Two qubits with XY exchange, and one mode with transverse coupling

With Pauli matrices X, Y, Z and an untruncated oscillator a, in units of a's quantum,
H = 0.25(Z₁ + Z₂) − 0.5(X₁X₂ + Y₁Y₂) + a†a + 0.6X₁(a + a†).
Bound the ground energy E from below, by sums of squares and by constraints on the ground state's moments.

Bounds are rounded outwards (lower ones down, upper ones up). Gaps and percentages come from the printed numbers, unless stated otherwise.

H is real and commutes with Z₁Z₂(−1)^(a†a). A Ritz state with up to 8 quanta gives E ≤ −1.21154558, which is S ≈ 0.212 below the uncoupled level at −1.000. Dropping the square A†A with A = 0.6X₁ + a leaves −0.36 + 0.25(Z₁ + Z₂) − 0.5(X₁X₂ + Y₁Y₂), so E ≥ −1.3600, a gap of 0.70 S.

Any other squares A†A may be dropped too, if what remains acts on the qubits alone. Letting A combine a, a† and qubit operators of the same symmetry gives −1.2293, closing 88% of that gap. Further terms in A, the best pair first, with the runners-up in brackets:
Z₁Z₂a and Z₁Z₂a†: −1.2135, 99% closed (in their place, the pair with Y₁Y₂a would reach about −1.2137 and that with Z₁a −1.2224).

Pruned and rounded, such a certificate is H = R + Σ Qᵢⱼvᵢ†vⱼ, with Q positive semidefinite and given by its lower triangle:
v = (X₁, iY₁, X₁Z₂, iY₁Z₂, a, a†, Z₁Z₂a, Z₁Z₂a†),
Q = [0.317; −0.07, 0.024; 0.055, −0.02, 0.024; −0.25, 0.055, −0.07, 0.317; 0.241, −0.02, −0.02, −0.059, 0.48; 0.059, −0.02, 0.02, −0.059, 0, 0.02; −0.059, −0.02, −0.02, 0.241, 0.019, 0, 0.48; −0.059, 0.02, −0.02, 0.059, 0, −0.019, 0, 0.02].
Expanding reproduces H's terms with oscillators, here up to adjoints:
X₁a: 0.241 + 0.059 + 0.241 + 0.059 = 0.6
a†a: 0.48 + 0.02 + 0.48 + 0.02 = 1
iY₁a: 0.02 − 0.02 + 0.02 − 0.02 = 0
X₁Z₂a: −0.02 + 0.02 − 0.02 + 0.02 = 0
iY₁Z₂a: 0.059 − 0.059 + 0.059 − 0.059 = 0
Z₁Z₂a†a: 2·0.019 − 2·0.019 = 0
What remains is R = −0.722 − 0.03(Z₁ − Z₂) − 0.5(X₁X₂ + Y₁Y₂) − 0.502Z₁Z₂, whose lowest eigenvalue gives E ≥ −1.224. This short version closes 92% of the first gap.

Allowing every A that is linear in the oscillator is the same as minimizing ⟨H⟩ over moments of degree 2 with all ⟨A†A⟩ ≥ 0, and gives −1.21238. An eigenstate also has ⟨[H, O]⟩ = 0, which that optimum violates. Of the most violated cases, these four gain most, with shares from unrounded bounds:
[H, iX₁Y₂a†a] = 0.6i(Y₂a − Y₂a†) − Z₁a†a + Z₂a†a + 0.5(X₁X₂a†a − Y₁Y₂a†a) has the mean 0.038. Imposed alone, it closes 75% of what is left.
[H, Z₂a²] = −1.2X₁Z₂a − 2Z₂a² + i(X₁Y₂a² − Y₁X₂a²) has the mean −0.080. Imposed alone, it closes 65% of what is left.
[H, X₁Z₂a] = −0.6Z₂ + iY₂a − X₁Z₂a + 0.5iY₁Z₂a has the mean 0.026. Imposed alone, it closes 54% of what is left.
[H, iX₁Y₂a²] = −1.2iY₂a − Z₁a² + Z₂a² + 0.5(X₁X₂a² − Y₁Y₂a²) − 2iX₁Y₂a² has the mean 0.065. Imposed alone, it closes 54% of what is left.
A ground state has ⟨O†[H, O]⟩ ≥ 0 as well, since O cannot lower its energy. One case limits the fourth moment:
O = a²: ⟨1.2X₁a†²a + 2a†²a²⟩ ≤ 0.

In the table O runs over the products whose commutator fits the degree, and ⟨Oᵢ†[H, Oⱼ]⟩ is a positive matrix.
constraints | moments | lower bound | gap/S | time
degree 2: squares | 27 | −1.21238 | 0.0039 | 10 ms
and [H, O] | 27 | −1.211570 | 1.2e-4 | 10 ms
and O†[H, O] | 27 | −1.21154560* | 9.4e-8 | 40 ms
degree 4: squares alone | 65 | −1.21238 | 0.0039 | 30 ms
and O†[H, O] for O = a² | 65 | −1.2115514 | 2.7e-5 | 20 ms
and [H, O] | 65 | −1.21154578 | 9.4e-7 | 20 ms
and O†[H, O] | 65 | −1.21154560* | 9.4e-8 | 90 ms
*Proved, but the solver was too inaccurate to tell whether these constraints give more.
Squares of degree 4 alone gain nothing, as their quartic terms cannot cancel. The solver's residuals are bounded with the ground state's ‖aᵏψ‖ ≤ 0.6ᵏ, which follows from taking those powers for O. Maximizing ⟨H⟩ under the last row's constraints gives E ≤ −1.2115455 with no trial state.

With ⟨H⟩ held below the Ritz bound, the sixth row encloses these moments of the equal mixture of ground states:
moment | first row's optimum (uncertified) | proved
⟨Z₁⟩ | −0.003 | [−0.0083, −0.0082]
⟨Z₂⟩ | −0.106 | [−0.1091, −0.1090]
⟨X₁X₂⟩ | 0.985 | [0.9822, 0.9823]
⟨Y₁Y₂⟩ | 0.780 | [0.7805, 0.7806]
⟨X₁a⟩ | −0.393 | [−0.3869, −0.3868]
⟨a²⟩ | 0.236 | [0.2321, 0.2322]
⟨a†a⟩ | 0.169 | [0.1634, 0.1635]